Weighted clusters for a Kitaev–Heisenberg-type model on a three-coordinated tetragonal net, K = (−1, −1, −1), J = 0.3

Spins 1/2 with Pauli matrices σ = (X, Y, Z) sit on an infinite three-coordinated tetragonal net. Its 3D cell has eight sites (A1 to A8), and A7(0,0,1) is A7 shifted by (0,0,1) cells. Each cell's twelve bonds form three symmetry classes:
class 1, K₁ = −1: x-bonds A1–A8, A2–A3, A4–A5, A6–A7 (making dimers)
class 2, K₂ = −1: y-bonds A1–A6, A2–A4; z-bonds A3–A5, A7–A8 (making dimers)
class 3, K₃ = −1: y-bonds A3–A7(0,0,1), A5–A8(0,1,1); z-bonds A1–A2, A4–A6(−1,0,0) (making dimers)
H = Σ K σᵞᵢσᵞⱼ + J Σ σᵢ·σⱼ counts each bond once, with J = 0.3. Here γ is the bond's own axis. Bound the ground-state energy per site, e.

Bounds are rounded outwards (lower ones down, upper ones up), and a tiny safety margin can shift even round values. Gaps and percentages come from the printed numbers.

Let k₁, k₂, k₃ be the means of ⟨σᵞσᵞ⟩ over each class and c₁, c₂, c₃ those of ⟨σ·σ⟩ over each class. Then e = −0.5 k₁ − 0.5 k₂ − 0.5 k₃ + 0.15 c₁ + 0.15 c₂ + 0.15 c₃. A symmetry that permutes the bonds' axes permutes X, Y and Z with them, by a rotation that includes time reversal if the permutation is odd. One bond is diagonal in Bell states, with levels 0.1, 1.3, −0.7, −0.7. Term by term, e ≥ −(3/2) × 0.7 = −1.0500.

Any state bounds e from above. These repeat a unit along the given cell vectors, perhaps with commuting or disjoint gates on top, so that interval arithmetic can evaluate them on the infinite lattice.
optimized unit | repeated by | e ≤
16 unentangled spins | (1,1,2) (1,0,0) (0,1,0) | −0.65 + 10⁻⁶
16 spins with 24 commuting gates exp(−iθSᶻSᶻ), one a bond, in local axes | (1,1,2) (1,0,0) (0,1,0) | −0.6889
one 16-site cluster | (1,1,2) (1,0,0) (0,1,0) | −0.6795
one 16-site cluster joined by four 4-site gates | (1,1,2) (1,0,0) (0,1,0) | −0.6919

For Anderson's cluster bound, spread one cell's total couplings, −4 for k₁, −4 for k₂, −4 for k₃, 1.2 for c₁, 1.2 for c₂ and 1.2 for c₃, over the matching terms in a cluster, to make an operator W. Averaged over its symmetry copies, ⟨W⟩ = 8e in the ground state, so e ≥ λ/8 for its lowest eigenvalue λ. The weights can be tuned, and other terms added with weights that cancel over equivalent places, since neither changes that average. These are four of 34 clusters tried with tuned weights, each the best trade-off of bound and simplicity in its size range, except III, picked as a weaker contrast:
I, a class-1 bond with its four neighbours: A1, A8, A6, A7, A2, A5(0,−1,−1)
II, a square with its four neighbours: A1, A6, A7, A8, A2, A3(0,0,−1), A4(1,0,0), A5(0,−1,−1)
III, a class-3 bond with its four neighbours and four further sites: A3, A7(0,0,1), A2, A6(0,0,1), A5, A8(0,0,1), A4, A1(0,0,1), A1, A4(1,0,1)
IV, A1 with its three neighbours and seven further sites: A1, A8, A6, A2, A7, A3, A5(0,−1,−1), A4, A4(1,0,0), A3(0,0,−1), A3(0,−1,−1)

The table has certified lower bounds on e, with the number of free weights in brackets. The gap is from a row's best bound to the best trial state's energy, relative to that energy's magnitude, 0.6919.
cluster | sites | bonds by class | equal weights | tuned weights | added pair terms | added four-site terms | gap | seconds
I | 6 | 2+2+2 | −0.7256 | −0.7115 (2) | −0.7071 (4) | −0.7069 (7) | 2.2% | 0.2
II | 8 | 2+2+4 | −0.7026 | none free | none free | none free | 1.5% | 0.1
III | 10 | 4+4+3 | −0.7238 | −0.7049 (6) | −0.6997 (27) | not run | 1.1% | 1
IV | 11 | 3+4+4 | −0.7314 | −0.6990 (16) | −0.6951 (109) | not run | 0.46% | 36
On IV, tuned weights close 82% of the gap from −0.7314 and added pair terms 9.9%.

Number the sites of II from 1 to 8. Equal weights put −2 for k₁ on 1–4, 2–3; −2 for k₂ on 1–2, 3–4; −1 for k₃ on 1–5, 2–7, 3–6, 4–8; 0.6 for c₁ on 1–4, 2–3; 0.6 for c₂ on 1–2, 3–4; 0.3 for c₃ on 1–5, 2–7, 3–6, 4–8. Interval Cholesky factorization proves W ≥ −5.6201, so e ≥ −0.7026.

The best lower bound is the table's entry for IV with added pair terms, whose certificate isn't printed. So −0.6951 ≤ e ≤ −0.6919, which is 0.0419 to 0.0451 below the unentangled state's −0.65. Diagonalizing 16 sites with periods (1,1,2) (1,0,0) (0,1,0) gives an uncertified −0.6936.
uncertified mean | optimum of cluster IV | best trial state | difference × coefficient in e
k₁ | 0.8809 | 0.9101 | −0.0146
k₂ | 0.2587 | 0.2203 | 0.0192
k₃ | 0.2243 | 0.1985 | 0.0129
c₁ | 0.8172 | 0.8806 | 0.0095
c₂ | −0.4183 | −0.5138 | −0.0143
c₃ | −0.4862 | −0.5504 | −0.0096
The last column adds up to 0.0031, which differs from cluster IV's gap of 0.0032 owing to rounding.

Retuning cluster IV, without added terms, at other values of J gives these bounds, beside some of its uncertified means:
J | e ≥ | c₁ | c₂ | c₃
−0.3 | −1.1598 | 0.84 | 0.83 | 0.80
−0.1 | −0.9298 | 0.72 | 0.73 | 0.64
0.1 | −0.7637 | 0.45 | 0.41 | 0.33
0.5 | −0.7501 | 1.00 | −1.00 | −1.00
0.7 | −0.9291 | −0.14 | −1.78 | −1.19
1.1 | −1.8102 | −1.61 | −1.61 | −1.40
Used as a trial state at another J, the original ground state has energy e + (0.5 c₁ + 0.5 c₂ + 0.5 c₃)(J − 0.3), which can't be below that row's bound. Since e ≤ −0.6919, J = 0.5 gives 0.5 c₁ + 0.5 c₂ + 0.5 c₃ ≥ (−0.7501 + 0.6919)/0.2 ≥ −0.291 and J = 0.1 gives 0.5 c₁ + 0.5 c₂ + 0.5 c₃ ≤ (−0.7637 + 0.6919)/(−0.2) ≤ 0.359.